Free energy of the spin-½ transverse-field Ising ferromagnet on the square lattice at T = 3/2

The infinite square lattice has a site at each integer (x,y). Bonds join sites that differ by (1,0) or (0,1). Each site has Pauli matrices X, Y, Z, and H is the sum of −XᵢXⱼ over bonds and −(1/2) Zᵢ over sites. Bound f = −T ln tr e^(−H/T) per site.

Bounds are rounded outwards (lower ones down, upper ones up). Gaps and their scale Δ come from the printed numbers, and Δ is rounded up.

Cover the lattice with copies of a tile of N sites. The product of their Gibbs states gives Nf ≤ −T ln tr e^(−H_tile/T) + ⟨cut bonds⟩ (Gibbs–Bogoliubov). For a lower bound, put bonds related by H's symmetries in one class, and divide each coupling in the tile by the share of its class that the tiles keep. H is then the mean of that tiling's symmetric images, and as f is concave in H, Nf is at least the scaled tile's free energy.

The tile 1 = (0,0), 2 = (0,1), repeated by (1,0) and (0,2), has these levels.
even number of ↓: on ↑↑, ↓↓, [−1, −1; −1, 1] gives −√2, √2
odd number of ↓: on ↑↓, ↓↑, [0, −1; −1, 0] gives −1, 1
The trace is e^(0.9428) + e^(2/3) + e^(−2/3) + e^(−0.943) ≈ 5.418, and the cut bonds average zero, so f ≤ −1.2672. Scaling 1–2 by 4 makes the trace e^(2.7487) + e^(8/3) + e^(−8/3) + e^(−2.75) ≈ 30.148, so f ≥ −2.5546.

The tile 1 = (0,−1), 2 = (0,0), 3 = (0,1), repeated by (1,0) and (0,3), has these levels.
even number of ↓: on ↑↑↑, ↑↓↓, ↓↑↓, ↓↓↑, [−3/2, −1, 0, −1; −1, 1/2, −1, 0; 0, −1, 1/2, −1; −1, 0, −1, 1/2] gives −2.403, −0.306, 1/2, 2.209
odd number of ↓: on ↑↑↓, ↑↓↑, ↓↑↑, ↓↓↓, [−1/2, −1, 0, −1; −1, −1/2, −1, 0; 0, −1, −1/2, −1; −1, 0, −1, 3/2] gives −2.209, −1/2, 0.306, 2.403
With them unrounded, the trace is e^(1.60) + e^(1.47) + e^(1/3) + e^(0.20) + e^(−0.20) + … ≈ 13.91, so f ≤ −1.3163. Scaling 1–2, 2–3 by 3 makes the trace e^(4.0786) + e^(4.0606) + e^(1/3) + e^(0.32) + e^(−0.32) + … ≈ 121.3, so f ≥ −2.3992.

The tile 1 = (0,−1), 2 = (1,−1), 3 = (0,0), 4 = (1,0), repeated by (2,0) and (0,2), has these levels.
even number of ↓: the characteristic polynomial has the factor E⁴ − 20E² + 32, and the levels are −4.272, −1.324, 0 (×4), 1.324, 4.272
odd number of ↓: −2 − √5, −1 (×2), 2 − √5, −2 + √5, 1 (×2), 2 + √5
With them unrounded, the trace is e^(2.85) + e^(2.82) + e^(0.88) + 2e^(2/3) + e^(0.16) + … ≈ 47.99, so f ≤ −1.4516. Scaling 1–2, 1–3, 2–4, 3–4 by 2 makes the trace e^(5.419) + e^(5.415) + e^(0.93) + 2e^(2/3) + e^(0.08) + … ≈ 464.3, so f ≥ −2.3027.

These are the bounds from the most compact tiles found, with times that leave out that search.
N | bonds kept | f ≥ | f ≤ | time
2 | 1 of 4 | −2.5546 | −1.2672 | <0.01 s
3 | 2 of 6 | −2.3992 | −1.3163 | <0.01 s
4 | 4 of 8 | −2.3027 | −1.4516 | <0.01 s
6 | 7 of 12 | −2.2242 | −1.5184 | 0.01 s
8 | 10 of 16 | −2.1857 | −1.5525 | 0.04 s
9 | 12 of 18 | −2.1689 | −1.5956 | 0.1 s

Now order the sites by y, then x. Give each a shield, a few earlier sites, and let h be its bonds to earlier sites plus its field. By strong subadditivity, f is at least the mean over sites of ⟨h⟩ − T[S(site and shield) − S(shield)]. Each term alone is at least −T ln λmax(R), where R is e^(−h/T) traced over the site.
(0,0) has the earlier neighbours (−1,0), (0,−1), and R has eigenvalues 2.112 (×2), 4.206 (×2). Its shield then grows by (1,−1), (2,−1), (3,−1).
So −(3/2) ln(4.206) gives f ≥ −2.16. The Markov entropy decomposition instead minimizes that mean over density matrices that agree wherever their images under H's symmetries overlap, with shields grown to k sites. Its gap to the best tiling's f ≤ −1.5956 is given relative to Δ = 1.01, the most that the best lower bound lets f lie below −T ln 2.
k | unknown averages | f ≥ | gap/Δ | time
2 | 12 | −2.1326 | 53% | 0.06 s
3 | 37 | −2.0605 | 46% | 0.08 s
4 | 208 | −2.0468 | 45% | 0.5 s
5 | 914 | −2.0459 | 45% | 9 s

These are some uncertified averages in the density matrices that attain those bounds, with a dash where none of them holds the sites.
average | k = 2 | k = 3 | k = 5
⟨XX⟩ on (0,0), (1,0) | 0.854 | 0.910 | 0.939
⟨Z⟩ on (0,0) | 0.128 | 0.132 | 0.129
⟨XX⟩ on (0,0), (1,−1) | 0.984 | 0.910 | 0.933
⟨XX⟩ on (−1,0), (1,−1) | – | 0.982 | 0.939

For comparison, the high-temperature series −T ln 2 − (9/8)T⁻¹ − (127/192)T⁻³ is no bound. It is set beside the bounds on f here.
T | k = 4 ≥ | tiles ≤ | series
6 | −4.355 | −4.291 | −4.349
3 | −2.517 | −2.350 | −2.479
3/2 | −2.047 | −1.595 | −1.986
3/4 | −2.032 | −1.443 | −3.588
3/8 | −2.032 | −1.412 | −15.803